A Landau-level droplet of six spin-polarized fermions at L = 31 with dipolar repulsion: bounds from smaller clusters

Six spin-polarized fermions in the plane are restricted to one Landau level, with orbitals of angular momentum 0, 1, 2, … and total angular momentum L = 31, which leaves 136 states. A pair of relative angular momentum m (odd) has the energy V_m = 2(2m − 3)!!/(2m)!!, which is 1/r³ in the lowest level, scaled. Bound the least interaction energy E.

Bounds are rounded outwards (lower ones down, upper ones up), the certificate's constant down, and the first term of each S(x) up. Gaps come from the printed numbers.

The energy is Σ V_m n_m, where n_m ≥ 0 is the mean number of pairs with that m, so conditions on the n_m bound it from below. The m of the 15 pairs sum to 6/2 times the part of L that isn't in the centre of mass, so Σ m n_m ≤ 6·31/2 = 93, a mean m ≤ 31/5. The optimum, on the convex hull of V_m, is n₅ = 6 and n₇ = 9, with V₅ = 7/128 and V₇ = 33/1024, so E ≥ 6·(7/128) + 9·(33/1024) → 0.61.

The guiding-centre structure factor at wave number √x is a mean square. Averaged over directions, that says S(x) = 3 exp(x/2) + Σ n_m L_m(x) ≥ 0, with Laguerre's L_m. With the first term rounded up, that optimum has S(0.6) ≈ 4.05 + 6·(−0.534) + 9·(−0.504) ≈ −3.7. Imposing it at 19 points up to x = 5 gives 1.12, at n₃ ≈ 6.77, n₅ ≈ 4.06, n₁₁ ≈ 0.919 and n₁₃ ≈ 3.25 (rounded afterwards). The rounded certificate is V_m ≥ 0.2244 − 0.0174 m + 0.14 L_m(0.6) + 0.0141 L_m(0.7) for m = 1, 3, …, 31, so E ≥ 15·0.2244 − 0.0174·93 − 0.14·4.05 − 0.0141·4.26 ≥ 1.12.

Clusters give another bound. Let e_k(M) be the least energy of k particles with angular momentum M. Any k of the six have the same energy per pair as the whole, and a mean internal M ≤ 31(k − 1)/5, so the lower convex hull of e_k over all M ≤ 31 bounds that energy. Only M near the mean are listed, but the hull also takes in the others, bounded by diagonalization or by the hull for k − 1.
k = 3, mean M ≤ 62/5: for M = 8 to 17, e₃ ≥ 0.8276, 0.252, 0.252, 0.2473, 0.1508, 0.1508, 0.1508, 0.1009, 0.1009, 0.1009. The hull rests on M = 12 and 15, so E ≥ (15/3)·[(13/15)·0.1508 + (2/15)·0.1009] ≥ 0.72.
k = 4, mean M ≤ 93/5: for M = 14 to 23, e₄ ≥ 0.914, 0.914, 0.914, 0.914, 0.4062, 0.4062, 0.3938, 0.3708, 0.2854, 0.2854. The hull rests on M = 18 and 22, so E ≥ (15/6)·[(17/20)·0.4062 + (3/20)·0.2854] ≥ 0.97.
k = 5, mean M ≤ 124/5: for M = 20 to 29, e₅ ≥ 1.9835, 1.9835, 1.6426, 1.6426, 1.641, 1.074, 1.074, 1.0551, 1.0537, 1.0416. The hull rests on M = 20 and 25, so E ≥ (15/10)·[(1/25)·1.9835 + (24/25)·1.074] ≥ 1.66.

From above, the best single configuration, in the orbitals 0, 4, 5, 6, 7, 9, has n₁, n₃, …, n₁₅ ≈ 2.71, 4.02, 2.30, 1.44, 1.62, 1.49, 1.02, 0.39 and, from all its unrounded n_m, E ≤ 3.47. Diagonalization gives 1.55, 5.14, 2.64, 1.26, 1.32, 1.41, 1.01, 0.50 and E ≤ 2.45, with one unit of L in the centre of mass.
bound | largest matrix | E ≥ | gap/2.45 | time
pairs | 1 | 0.61 | 75% | –
pairs and S(x) | 1 | 1.12 | 54% | 5 ms
k = 3 | 24 | 0.72 | 71% | 10 ms
k = 4 | 120 | 0.97 | 60% | 30 ms
k = 5 | 221 | 1.66 | 32% | 50 ms

For L = 28 to 33, the best of these methods, rerun at each L, put E in [2.32, 3.34], [2.10, 3.03], [1.88, 2.45], [1.66, 2.45], [1.52, 2.45], [1.40, 2.12].